Certified correlations of the spin-(½, 1) XXZ chain with a field along z

Each cell n ∈ ℤ has spins aₙ and bₙ of lengths ½ and 1 (ħ = 1), and

H = Σₙ [aˣₙbˣₙ + aʸₙbʸₙ + bˣₙaˣₙ₊₁ + bʸₙaʸₙ₊₁ + 0.5 (aᶻₙbᶻₙ + bᶻₙaᶻₙ₊₁) − 0.75 (aᶻₙ + bᶻₙ)].

Bound the mean of O = (bᶻₙ)², averaged over n, in every ground state, and then other correlations.

Bounds, including those on probabilities, are rounded outwards (lower ones down, upper ones up). Widths and probabilities come from the printed bounds.

The spectrum of O runs from 0 to 1. A matrix-product state of bond dimension χ = 48 has energy at most U = −1.5625 per cell. A ground state of H is a trial state for H + tΣₙO, so if that operator's energy is at least L(t), then t⟨O⟩ ≥ L(t) − U.

For t = 0.5, that operator is the sum of the translates of

K = aˣ₂bˣ₂ + aʸ₂bʸ₂ + bˣ₁aˣ₂ + bʸ₁aʸ₂ + 0.5 aᶻ₂bᶻ₂ + 0.5 bᶻ₁aᶻ₂ − 0.75 aᶻ₂ − 0.375 bᶻ₁ − 0.375 bᶻ₂ + 0.25 (bᶻ₁)² + 0.25 (bᶻ₂)².

The lowest sectors of K begin at −0.996 for total Sᶻ = −½, −1.3564 for ½ and −1.314 for 3/2. The lowest is a root of 64λ³ + 16λ² − 99λ − 4. So ⟨O⟩ ≥ (−1.357 + 1.5625)/0.5 ≥ 0.411.

For t = −1, take

K = 0.85 (aˣ₁bˣ₁ + aʸ₁bʸ₁) + 0.15 (aˣ₂bˣ₂ + aʸ₂bʸ₂) + bˣ₁aˣ₂ + bʸ₁aʸ₂ + 0.5 aᶻ₂bᶻ₂ + 0.5 bᶻ₁aᶻ₂ − 0.2 aᶻ₁ − 0.55 aᶻ₂ − 0.75 bᶻ₁ − 0.95 (bᶻ₁)² − 0.05 (bᶻ₂)².

The lowest sectors of K begin at −2.342 for total Sᶻ = 0, −2.379 for 1 and −2.371 for 2. So ⟨O⟩ ≤ (−2.379 + 1.5625)/(−1) ≤ 0.817.

Averaged over translations, any state's density matrix on the consecutive sites b₁, a₂, b₂, a₃, b₃, a₄, b₄ (written b₁…b₄) has equal marginals on its first and last five spins. Minimizing the energy over all such matrices, at round values of t picked with hindsight from the optimization below, gives:

t | L(t) | ⟨O⟩
−0.5 | −1.941 | ≤ 0.757
−0.2 | −1.7138 | ≤ 0.757
−0.1 | −1.6417 | ≤ 0.792
0.1 | −1.5037 | ≥ 0.588
0.2 | −1.4383 | ≥ 0.621
0.5 | −1.263 | ≥ 0.599

With t optimized for each side, and shown rounded, the interval closes as follows. Each row rests on separate certificates, which are not printed. Widths are fractions of the operator's spectral range.

best cluster tried of each length, by L(0) | L(0) | best t (lower, upper) | ⟨O⟩ | width | time
b₁a₂b₂ | −1.705 | 0.405, −2.76 | 0.431 to 0.916 | 49% | 0.08 s
a₁…b₂ | −1.633 | 0.71, −0.98 | 0.465 to 0.813 | 35% | 0.1 s
b₁…b₃ | −1.587 | 0.36, −0.558 | 0.569 to 0.780 | 21% | 0.1 s
a₁…b₃ | −1.585 | 0.40, −0.51 | 0.572 to 0.773 | 20% | 0.4 s
b₁…b₄ | −1.5716 | 0.262, −0.314 | 0.624 to 0.751 | 13% | 2 s

Without any U, b₁…b₄ allows 0 to 1; with U = −1.254 (χ = 1), 0.234 to 0.960; with U = −1.544 (χ = 2), 0.571 to 0.793; with U = −1.561 (χ = 4), 0.618 to 0.756.

The same method bounds other means. The last two columns, from the density matrix that gives L(0) and from the trial state, are uncertified.

operator | spectral range | proved on b₁…b₄ | width | at L(0) | trial state
aˣₙbˣₙ + aʸₙbʸₙ | 1.414 | −0.560 to −0.434 | 8.9% | −0.502 | −0.492
aᶻₙbᶻₙ | 1 | −0.250 to −0.134 | 12% | −0.192 | −0.203
aᶻₙ | 1 | −0.180 to −0.025 | 16% | −0.104 | −0.119
bᶻₙ | 2 | 0.525 to 0.680 | 7.8% | 0.604 | 0.619
(bᶻₙ)² | 1 | 0.624 to 0.751 | 13% | 0.690 | 0.707
aᶻₙaᶻₙ₊₁ | 0.5 | 0.0004 to 0.056 | 11% | 0.027 | 0.029
aˣₙaˣₙ₊₁ + aʸₙaʸₙ₊₁ | 1 | 0.120 to 0.199 | 7.9% | 0.161 | 0.143
bᶻₙbᶻₙ₊₁ | 2 | 0.238 to 0.454 | 11% | 0.345 | 0.364
bˣₙbˣₙ₊₁ + bʸₙbʸₙ₊₁ | 2.828 | 0.393 to 0.647 | 9.0% | 0.520 | 0.460

These averages over n have consequences. The spin bₙ has z component 0 with mean probability 24.9 to 37.6%.